Consistent marginals for the spin-½ XY chain with a field along z and a field along x

Each site n ∈ ℤ has a spin Sₙ of length ½ (ħ = 1), and

H = Σₙ [−SˣₙSˣₙ₊₁ − 0.25 SʸₙSʸₙ₊₁ − 1.5 Sᶻₙ − 0.5 Sˣₙ].

Bound the ground-state energy per site, e, by requiring a cluster's density matrix to look translation invariant.

Gaps and percentages come from the printed, rounded numbers, unless stated otherwise.

On S₁S₂S₃, sharing each term equally among its copies gives

K = −(1/2) (Sˣ₁Sˣ₂ + Sˣ₂Sˣ₃ + Sᶻ₁ + Sᶻ₂ + Sᶻ₃) − (1/8) (Sʸ₁Sʸ₂ + Sʸ₂Sʸ₃) − (1/6) (Sˣ₁ + Sˣ₂ + Sˣ₃),

whose translates add up to H. The lowest of the 8 levels of K is −0.84747. So e ≥ −0.84747 (bounds are verified and rounded outwards). Averaged over translations, the true state has the same reduced density matrix (marginal) on S₁S₂ and S₂S₃, and minimizing ⟨K⟩ under that condition raises the bound to −0.84407. To see what matters, each row below requires one more operator to have the same mean on all its copies in the cluster. Each was picked for its gain and simplicity, from up to 13 tried at that step.

operator | copies' means in the previous optimal density matrix | e ≥ | part of the full gain so far
Sᶻₙ | 0.423, 0.387, 0.423 | −0.84518 | 67%
Sˣₙ | 0.277, 0.273, 0.277 | −0.84407 | 100%

The multipliers of these conditions add terms that cancel between translates. Rounded, they give the certificate

K′ = −0.5 Sˣ₁Sˣ₂ − 0.5 Sˣ₂Sˣ₃ − 0.125 Sʸ₁Sʸ₂ − 0.125 Sʸ₂Sʸ₃ − 0.12 Sᶻ₁ − 1.26 Sᶻ₂ − 0.12 Sᶻ₃ + 0.04 Sˣ₁ − 0.58 Sˣ₂ + 0.04 Sˣ₃.

The lowest of the 8 levels of K′ is −0.844191. So e ≥ −0.84420. The last row's −0.84407 uses the multipliers before rounding, in a separate certificate.

On S₁…S₄, equal shares give −0.847085, and equal marginals on S₁S₂S₃ and S₂S₃S₄ give −0.843535.

operator | copies' means in the previous optimal density matrix | e ≥ | part of the full gain so far | lost if only this row is dropped (from unrounded values)
Sᶻₙ | 0.429, 0.390, 0.390, 0.429 | −0.844546 | 72% | 37%
Sˣₙ | 0.279, 0.276, 0.276, 0.279 | −0.843953 | 88% | 27%
SˣₙSˣₙ₊₁ | 0.095, 0.087, 0.095 | −0.843535 | 100% | 12%

Rounded, the multipliers of these conditions give

K″ = −0.28 Sˣ₁Sˣ₂ − 0.44 Sˣ₂Sˣ₃ − 0.28 Sˣ₃Sˣ₄ − 0.08 Sʸ₁Sʸ₂ − 0.09 Sʸ₂Sʸ₃ − 0.08 Sʸ₃Sʸ₄ − 0.02 Sᶻ₁ − 0.73 Sᶻ₂ − 0.73 Sᶻ₃ − 0.02 Sᶻ₄ + 0.06 Sˣ₁ − 0.31 Sˣ₂ − 0.31 Sˣ₃ + 0.06 Sˣ₄.

The lowest of the 16 levels of K″ is −0.843540. So e ≥ −0.843540. The last row's −0.843535 uses the multipliers before rounding, in a separate certificate.

Matrix-product states of bond dimension χ give e ≤ −0.843438 (χ = 2 to 32). The best product state found has −0.840082, so the correlation energy is about 0.003356. The table's three lower bounds impose no condition, equal means for the terms of H, and equal marginals. The gap from the third to −0.843438 is given relative to the correlation energy.

cluster | states | no condition | terms of H | marginals | gap | time
S₁S₂ | 4 | −0.8477 | −0.8477 | −0.8477 | 127% | 0.02 s
S₁S₂S₃ | 8 | −0.84747 | −0.84407 | −0.84407 | 19% | 0.02 s
S₁…S₄ | 16 | −0.847085 | −0.843535 | −0.843535 | 2.9% | 0.03 s
S₁…S₅ | 32 | −0.8467 | −0.843455 | −0.843455 | 0.51% | 0.04 s
S₁…S₆ | 64 | −0.8463 | −0.843442 | −0.843442 | 0.12% | 0.2 s

Hence −0.843442 ≤ e ≤ −0.843438. The lower bound comes from the marginals on S₁…S₆, by a separate certificate that is not printed.

uncertified mean | optimum on 3 spins | on 6 | trial state
SˣₙSˣₙ₊₁ | 0.092 | 0.091 | 0.091
SʸₙSʸₙ₊₁ | −0.019 | −0.016 | −0.016
Sᶻₙ | 0.411 | 0.411 | 0.411
Sˣₙ | 0.279 | 0.281 | 0.281

The optimum has entropy under 0.01 bits on S₁S₂S₃ but 0.03 on S₁S₂, a drop that no translation-invariant state can have. On S₁…S₆ the drop is 0.023 bits.

With coefficient g on O = Sˣₙ, equal marginals within S₁…S₆ and freshly optimized trial states with χ ≤ 16 give:

g | e ≥ | e ≤ | product state | gap | ⟨O⟩ at the optimum | in the trial state
−0.25 | −0.785160 | −0.785143 | −0.777392 | 0.22% | 0.174 | 0.175
−0.5 | −0.843442 | −0.843438 | −0.840082 | 0.12% | 0.281 | 0.281
−0.75 | −0.921961 | −0.921960 | −0.920641 | 0.076% | 0.342 | 0.342
−1 | −1.012317 | −1.012316 | −1.011844 | 0.21% | 0.379 | 0.379
−1.5 | −1.213372 | −1.213371 | −1.213349 | too little correlation energy | 0.421 | 0.421